Contact forces on a line: energy bounds for AAB, ABB and AABB with masses 2 : 3

Particles on a continuous line, at zero total momentum, have H = Σpᵢ²/2mᵢ − Σgᵢⱼ δ(xᵢ − xⱼ), with ħ = 1, masses m_A = 2 and m_B = 3, and couplings g_AA = 1, g_AB = 2 and g_BB = 3. Like particles are bosons. Bound the bottom E of the spectrum of AAB, ABB and AABB, and test its stability.

Bounds given as decimals are rounded outwards (lower ones down, upper ones up), and decimal values of ε down. Percentages come from the printed numbers.

Pairs. If the kinetic energy is shared out as Σaᵢⱼpᵢⱼ², with pᵢⱼ conjugate to xᵢ − xⱼ, each attractive pair contributes at least −g²/4a. With μ the reduced mass, the naive a = 1/[2μ(N − 1)], for N particles, drops the pairs' overall motion, and Hall and Post's a = (mᵢ + mⱼ)/(2μΣm) does not. Their optimized version also mixes spectators' momenta into each pᵢⱼ (particles are numbered alphabetically). Percentages are gaps to the best upper bound, relative to its size.
For AAB, the attractive pairs AA and AB get a = (1/4, 5/24) and E ≥ −1 + 2 × (−24/5) = −53/5 (60%), or a = (2/7, 25/84) and E ≥ −7/8 + 2 × (−84/25) ≥ −7.595 (14%). With p₁₂ = (p₁ − p₂)/2 and p₁₃ = (p₁ − p₃)/2 − (5/28)p₂, the shares can be a = (0.19235, 0.33406), rounded down, and E ≥ −7.287 (9.8%).
For ABB, the attractive pairs AB and BB get a = (5/24, 1/6) and E ≥ 2 × (−24/5) − 27/2 = −231/10 (56%), or a = (25/96, 1/4) and E ≥ 2 × (−96/25) − 9 = −417/25 (13%). With p₁₂ = (p₁ − p₂)/2 − (1/6)p₃ and p₂₃ = (p₂ − p₃)/2, the shares can be a = (0.2400, 0.2800), rounded down, and E ≥ −16.37 (11%).
For AABB, the attractive pairs AA, AB and BB get a = (1/6, 5/36, 1/9) and E ≥ −3/2 + 4 × (−36/5) − 81/4 = −1011/20 (94%), or a = (1/5, 5/24, 1/5) and E ≥ −5/4 + 4 × (−24/5) − 45/4 = −317/10 (22%). With p₁₂ = (p₁ − p₂)/2, p₁₃ = (p₁ − p₃)/2 − (1/6)(p₂ + p₄) and p₃₄ = (p₃ − p₄)/2, the shares can be a = (0.1296, 0.2083, 0.2407), rounded down, and E ≥ −30.48 (17%).

Orderings. Cut space into the orderings of the particles, and split each contact's g into shares y and y′ for the two orderings that meet there. In one ordering, give the particles numbers u that step up by y from left to right. Completing the squares |∂ᵢΨ + 2mᵢuᵢΨ|², with Σmu shifted to 0, absorbs those shares and leaves the energy ε = −2[Σmu² − (Σmu)²/Σm], so E ≥ min ε. One choice is y = g/2. Another is Barta's, 2mᵢuᵢ = −∂ᵢ ln ψ for ψ = exp(−Σκᵢⱼ|xᵢ − xⱼ|) with κ = μg, and then ε is ψ's local energy. Mirror images are counted together.
For AAB, κ = 1 (AA) and 12/5 (AB).
ordering | ε for y = g/2 | 2mu from ψ | its ε
AAB | −41/7 | −17/5, −7/5, 24/5 | −361/50
ABA | −8 | −17/5, 0, 17/5 | −289/50
Halving is limited by ABA, where u = (0, 1, 2) and E ≥ −2[11 − 7²/7] = −8 (21%). Barta's choice is limited by AAB, and gives E ≥ −361/50 (8.8%).
For ABB, κ = 12/5 (AB) and 9/2 (BB).
ordering | ε for y = g/2 | 2mu from ψ | its ε
ABB | −255/16 | −24/5, −21/10, 69/10 | −14.43
BAB | −12 | −69/10, 0, 69/10 | −15.87
Halving is limited by ABB, where u = (0, 1, 5/2) and E ≥ −2[87/4 − (21/2)²/8] = −255/16 (7.6%). Barta's choice is limited by BAB, and gives E ≥ −15.87 (7.2%).
For AABB, κ = 1 (AA), 12/5 (AB) and 9/2 (BB).
ordering | ε for y = g/2 | 2mu from ψ | its ε
AABB | −529/20 | −29/5, −19/5, 3/10, 93/10 | −529/20
ABAB | −124/5 | −29/5, −9/2, 1, 93/10 | −529/20
ABBA | −125/4 | −29/5, −9/2, 9/2, 29/5 | −23.57
BAAB | −77/4 | −93/10, −1, 1, 93/10 | −29.33
Halving is limited by ABBA, where u = (0, 1, 5/2, 7/2) and E ≥ −2[185/4 − (35/2)²/10] = −125/4 (20%). Barta's choice is limited by BAAB, and gives E ≥ −29.33 (13%).

Best shares. Maximizing min ε, with y + y′ ≥ g at each contact, is a convex problem, whose solution is rounded here. The last column compares its multipliers with the orderings' probabilities in the best one-term trial state shown below, each rounded so that they add up to 1. For AAB:
ordering | y | ε | probability
AAB | 0.5, 1.089 | −6.648 | 0.614 / 0.598
ABA | 0.911, 0.911 | −6.640 | 0.386 / 0.402
So E ≥ −6.648, and with six decimals in y, E ≥ −6.6442 (0.15%, 0.05 s).
For ABB:
ordering | y | ε | probability
ABB | 0.889, 1.5 | −14.81 | 0.731 / 0.738
BAB | 1.111, 1.111 | −14.82 | 0.269 / 0.262
So E ≥ −14.82, and with six decimals in y, E ≥ −14.8098 (0.028%, <0.01 s).
For AABB:
ordering | y | ε | probability
AABB | 0.5, 0.979, 1.5 | −26.05 | 0.343 / 0.337
ABAB | 0.791, 1.021, 1.197 | −26.07 | 0.317 / 0.314
ABBA | 0.803, 1.5, 0.803 | −26.05 | 0.231 / 0.251
BAAB | 1.209, 0.5, 1.209 | −26.05 | 0.109 / 0.098
So E ≥ −26.07, and with six decimals in y, E ≥ −26.054 (0.073%, 0.02 s).

Upper bounds. The state exp(−Σ c × gap between neighbours) is continuous if each rate c depends only on the two groups that the gap separates, and an ordering then has weight Π1/c, as does its mirror image.
For AAB, ψ has c = 17/5 (A|AB) and 24/5 (B|AA), and the weighted mean of its ε gives E ≤ −6.624. Rates (3.5, 4.7) give −6.6310, and a sum of six such terms gives −6.6342 (0.2 s).
For ABB, ψ has c = 24/5 (A|BB) and 69/10 (B|AB), and the weighted mean of its unrounded ε gives E ≤ −14.80. Rates (4.9, 6.9) give −14.8042, and a sum of six such terms gives −14.8057 (0.1 s).
For AABB, ψ has c = 29/5 (A|ABB), 93/10 (B|AAB), 48/5 (AA|BB) and 103/10 (AB|AB), and the weighted mean of its unrounded ε gives E ≤ −26.00. A sum of six such terms gives −26.035 (0.7 s).

Result. The same method bounds the fragments, whose energies are the break-up thresholds. For AAB, −6.6442 ≤ E ≤ −6.6342. The thresholds obey E(AB) ≥ −12/5 and E(AA) ≥ −1/2, so AAB is stable by at least 4.2. For ABB, −14.8098 ≤ E ≤ −14.8057. The thresholds obey E(BB) ≥ −27/4 and E(AB) ≥ −12/5, so ABB is stable by at least 8.0. For AABB, −26.054 ≤ E ≤ −26.035. The thresholds obey E(ABB) ≥ −14.810, E(BB) + E(AA) ≥ −7.250, E(AAB) ≥ −6.645 and E(AB) + E(AB) ≥ −4.800, so AABB is stable by at least 11.